Testing a trial state with one node for a Coulomb-plus-cubic potential in four dimensions

(a) A particle in four dimensions has H = −∇² + V with V = r³ + 4/r (ħ²/2m = 1). E₀ < E₁ < … are its levels among radial states. Here ∇²ψ = ψ″ + 3ψ′/r, with weight r³. The state ψ = (r − 3/2)φ with φ = e^(−2r) has as many nodes as the eigenfunction of E₁, and mean energy C. Prove or refute the claim E₁ ≤ C.
(b) E₀ < E₁ < … are its levels with angular momentum ℓ = 1. Writing ψ = rYf(r), with Y a spherical harmonic, makes f a radial function in 6 dimensions, with ∇²f = f″ + 5f′/r and weight r⁵. The state f = (r − 5/3)φ with φ = e^(−2r) has as many nodes as the eigenfunction of E₁, and mean energy C. The rest is as in (a).
(c) E₀ < E₁ < … are its levels with angular momentum ℓ = 2. Writing ψ = r²Yf(r), with Y a spherical harmonic, makes f a radial function in 8 dimensions, with ∇²f = f″ + 7f′/r and weight r⁷. The state f = (r − 9/5)φ with φ = e^(−3r) has as many nodes as the eigenfunction of E₁, and mean energy C. The rest is as in (a).

Bounds are rounded outwards (lower ones down, upper ones up), and C is rounded towards E₁. Gaps and percentages come from the rounded numbers as printed.

(a) The variational principle covers the trial state only if it is orthogonal to the exact lowest state. Here ψ′/φ = 4 − 2r. Averaging over the normalized φ², ⟨rⁿ⁺¹⟩/⟨rⁿ⟩ = (n + 4)/4, so ⟨1/r⟩ = 4/3, ⟨r⟩ = 1, ⟨r²⟩ = 5/4, ⟨r³⟩ = 15/8, ⟨r⁴⟩ = 105/32 and ⟨r⁵⟩ = 105/16. Then
  norm = ⟨r² − 3r + 9/4⟩ = 5/4 − 3 + 9/4 = 1/2
  kinetic = ⟨4r² − 16r + 16⟩ = 5 − 16 + 16 = 5
  potential = ⟨r⁵ − 3r⁴ + 9r³/4 + 4r − 12 + 9/r⟩ = 105/16 − 315/32 + 135/32 + 4 − 12 + 12 = 79/16
so C = (5 + 79/16)/(1/2) = 159/8 > 19.87.

The harmonic potential V₀ = 9r²/4 has levels eₙ = (3/2)(4n + 4). Since
  r(V − V₀ − 3/4) = r⁴ − 9r³/4 − 3r/4 + 4 = (r² − 9r/8 − 9/8)² + (63/64)(r − 5/3)² ≥ 0
min–max gives E₁ ≥ 12 + 3/4 = 51/4.

A second Ritz value is always an upper bound. Take φ = r³ e^(−4r) and the orthogonal χ = (r − 5/4)φ. Matrix elements are taken as (g, Hh) = ∫(g′h′ + Vgh). Averaging over the normalized φ², ⟨rⁿ⁺¹⟩/⟨rⁿ⟩ = (n + 10)/8, so ⟨1/r²⟩ = 8/9, ⟨1/r⟩ = 8/9, ⟨r⟩ = 5/4, ⟨r²⟩ = 55/32, ⟨r³⟩ = 165/64, ⟨r⁴⟩ = 2145/512 and ⟨r⁵⟩ = 15015/2048. Then
  (φ, Hφ) = ⟨r³ + 16 − 20/r + 9/r²⟩ = 165/64 + 16 − 160/9 + 8 = 5069/576
  (φ, Hχ) = ⟨r⁴ − 5r³/4 + 16r − 44 + 37/r − 45/(4r²)⟩ = 2145/512 − 825/256 + 20 − 44 + 296/9 − 10 = −665/4608
  (χ, Hχ) = ⟨r⁵ − 5r⁴/2 + 25r³/16 + 16r² − 68r + 101 − 245/(4r) + 225/(16r²)⟩ = 15015/2048 − 10725/1024 + 4125/1024 + 55/2 − 85 + 101 − 490/9 + 25/2 = 45007/18432
  ‖χ‖² = ⟨r² − 5r/2 + 25/16⟩ = 55/32 − 25/8 + 25/16 = 5/32
The Ritz values solve (E − 5069/576)(E − 45007/2880) = 88445/663552, so E₀ ≤ 4397/360 − √((3277/960)² + 88445/663552) < 8.79 and E₁ ≤ 4397/360 + √((3277/960)² + 88445/663552) < 15.65. That is less than C, so the claim is true here.

So 12.75 ≤ E₁ ≤ 15.65, a gap of 46% of the spacing E₁ − E₀ (6.31). Numerically (uncertified) E₁ ≈ 14.896. On the same scale the lower bound misses it by 34%, and the upper by 12%.

(b) Here f′/φ = 13/3 − 2r. Averaging over the normalized φ², ⟨rⁿ⁺¹⟩/⟨rⁿ⟩ = (n + 6)/4, so ⟨1/r⟩ = 4/5, ⟨r⟩ = 3/2, ⟨r²⟩ = 21/8, ⟨r³⟩ = 21/4, ⟨r⁴⟩ = 189/16 and ⟨r⁵⟩ = 945/32. Then
  norm = ⟨r² − 10r/3 + 25/9⟩ = 21/8 − 5 + 25/9 = 29/72
  kinetic = ⟨4r² − 52r/3 + 169/9⟩ = 21/2 − 26 + 169/9 = 59/18
  potential = ⟨r⁵ − 10r⁴/3 + 25r³/9 + 4r − 40/3 + 100/(9r)⟩ = 945/32 − 315/8 + 175/12 + 6 − 40/3 + 80/9 = 1813/288
so C = (59/18 + 1813/288)/(29/72) = 2757/116 > 23.76.

The harmonic potential V₀ = 9r²/4 has levels eₙ = (3/2)(4n + 6). Since
  r(V − V₀ − 3/4) = r⁴ − 9r³/4 − 3r/4 + 4 = (r² − 9r/8 − 9/8)² + (63/64)(r − 5/3)² ≥ 0
min–max gives E₁ ≥ 15 + 3/4 = 63/4.

Take φ = r⁴ e^(−5r) and the orthogonal χ = (r − 7/5)φ. Averaging over the normalized φ², ⟨rⁿ⁺¹⟩/⟨rⁿ⟩ = (n + 14)/10, so ⟨1/r²⟩ = 25/39, ⟨1/r⟩ = 10/13, ⟨r⟩ = 7/5, ⟨r²⟩ = 21/10, ⟨r³⟩ = 84/25, ⟨r⁴⟩ = 714/125 and ⟨r⁵⟩ = 6426/625. Then
  (φ, Hφ) = ⟨r³ + 25 − 36/r + 16/r²⟩ = 84/25 + 25 − 360/13 + 400/39 = 10651/975
  (φ, Hχ) = ⟨r⁴ − 7r³/5 + 25r − 76 + 352/(5r) − 112/(5r²)⟩ = 714/125 − 588/125 + 35 − 76 + 704/13 − 560/39 = −961/4875
  (χ, Hχ) = ⟨r⁵ − 14r⁴/5 + 49r³/25 + 25r² − 116r + 944/5 − 3164/(25r) + 784/(25r²)⟩ = 6426/625 − 9996/625 + 4116/625 + 105/2 − 812/5 + 944/5 − 6328/65 + 784/39 = 122963/48750
  ‖χ‖² = ⟨r² − 14r/5 + 49/25⟩ = 21/10 − 98/25 + 49/25 = 7/50
The Ritz values solve (E − 10651/975)(E − 122963/6825) = 1847042/6654375, so E₀ ≤ 6584/455 − √((24203/6825)² + 1847042/6654375) < 10.89 and E₁ ≤ 6584/455 + √((24203/6825)² + 1847042/6654375) < 18.06. That is less than C, so the claim is true here.

So 15.75 ≤ E₁ ≤ 18.06, a gap of 34% of the spacing E₁ − E₀ (6.74). Numerically (uncertified) E₁ ≈ 17.499. On the same scale the lower bound misses it by 26%, and the upper by 8.3%.

(c) Here f′/φ = 32/5 − 3r. Averaging over the normalized φ², ⟨rⁿ⁺¹⟩/⟨rⁿ⟩ = (n + 8)/6, so ⟨1/r⟩ = 6/7, ⟨r⟩ = 4/3, ⟨r²⟩ = 2, ⟨r³⟩ = 10/3, ⟨r⁴⟩ = 55/9 and ⟨r⁵⟩ = 110/9. Then
  norm = ⟨r² − 18r/5 + 81/25⟩ = 2 − 24/5 + 81/25 = 11/25
  kinetic = ⟨9r² − 192r/5 + 1024/25⟩ = 18 − 256/5 + 1024/25 = 194/25
  potential = ⟨r⁵ − 18r⁴/5 + 81r³/25 + 4r − 72/5 + 324/(25r)⟩ = 110/9 − 22 + 54/5 + 16/3 − 72/5 + 1944/175 = 4826/1575
so C = (194/25 + 4826/1575)/(11/25) = 17048/693 > 24.60.

Let ξ = P exp(−∫W dr) have one node. States that vanish at ξ's node form a subspace of codimension one, on which Barta's argument works on each side, so E₁ ≥ inf U with U = Hξ/ξ = V + div W − W² + (2WP′ − ∇²P)/P and div W = W′ + 7W/r. W is chosen to cancel the pole, and primes mean d/dr. Take P = r − 13/8 and W = 2r − 57/52. Then
  2WP′ − ∇²P = 4r − 57/26 − 7/r = (4 + 56/(13r))(r − 13/8)
  V + div W − W² = r³ − 4r² + 57r/13 + 40015/2704 − 191/(52r)
  U = r³ − 4r² + 57r/13 + 50831/2704 + 33/(52r)
  r(U − 119/6) = r⁴ − 4r³ + 57r²/13 − 8395r/8112 + 33/52 = (r² − 2r + 1/8)² + (7/52)(r − 2)² + 29r/8112 + 67/832 ≥ 0
so E₁ ≥ 119/6 > 19.83.

Take φ = r⁶ e^(−6r) and the orthogonal χ = (r − 5/3)φ. Averaging over the normalized φ², ⟨rⁿ⁺¹⟩/⟨rⁿ⟩ = (n + 20)/12, so ⟨1/r²⟩ = 8/19, ⟨1/r⟩ = 12/19, ⟨r⟩ = 5/3, ⟨r²⟩ = 35/12, ⟨r³⟩ = 385/72, ⟨r⁴⟩ = 8855/864 and ⟨r⁵⟩ = 8855/432. Then
  (φ, Hφ) = ⟨r³ + 36 − 68/r + 36/r²⟩ = 385/72 + 36 − 816/19 + 288/19 = 18547/1368
  (φ, Hχ) = ⟨r⁴ − 5r³/3 + 36r − 134 + 466/(3r) − 60/r²⟩ = 8855/864 − 1925/216 + 60 − 134 + 1864/19 − 480/19 = 979/5472
  (χ, Hχ) = ⟨r⁵ − 10r⁴/3 + 25r³/9 + 36r² − 200r + 1187/3 − 2960/(9r) + 100/r²⟩ = 8855/432 − 44275/1296 + 9625/648 + 105 − 1000/3 + 1187/3 − 11840/57 + 800/19 = 17899/6156
  ‖χ‖² = ⟨r² − 10r/3 + 25/9⟩ = 35/12 − 50/9 + 25/9 = 5/36
The Ritz values solve (E − 18547/1368)(E − 17899/855) = 958441/4158720, so E₀ ≤ 235927/13680 − √((16819/4560)² + 958441/4158720) < 13.53 and E₁ ≤ 235927/13680 + √((16819/4560)² + 958441/4158720) < 20.97. That is less than C, so the claim is true here.

So 19.83 ≤ E₁ ≤ 20.97, a gap of 16% of the spacing E₁ − E₀ (7.10). Numerically (uncertified) E₁ ≈ 20.497. On the same scale the lower bound misses it by 9.4%, and the upper by 6.7%.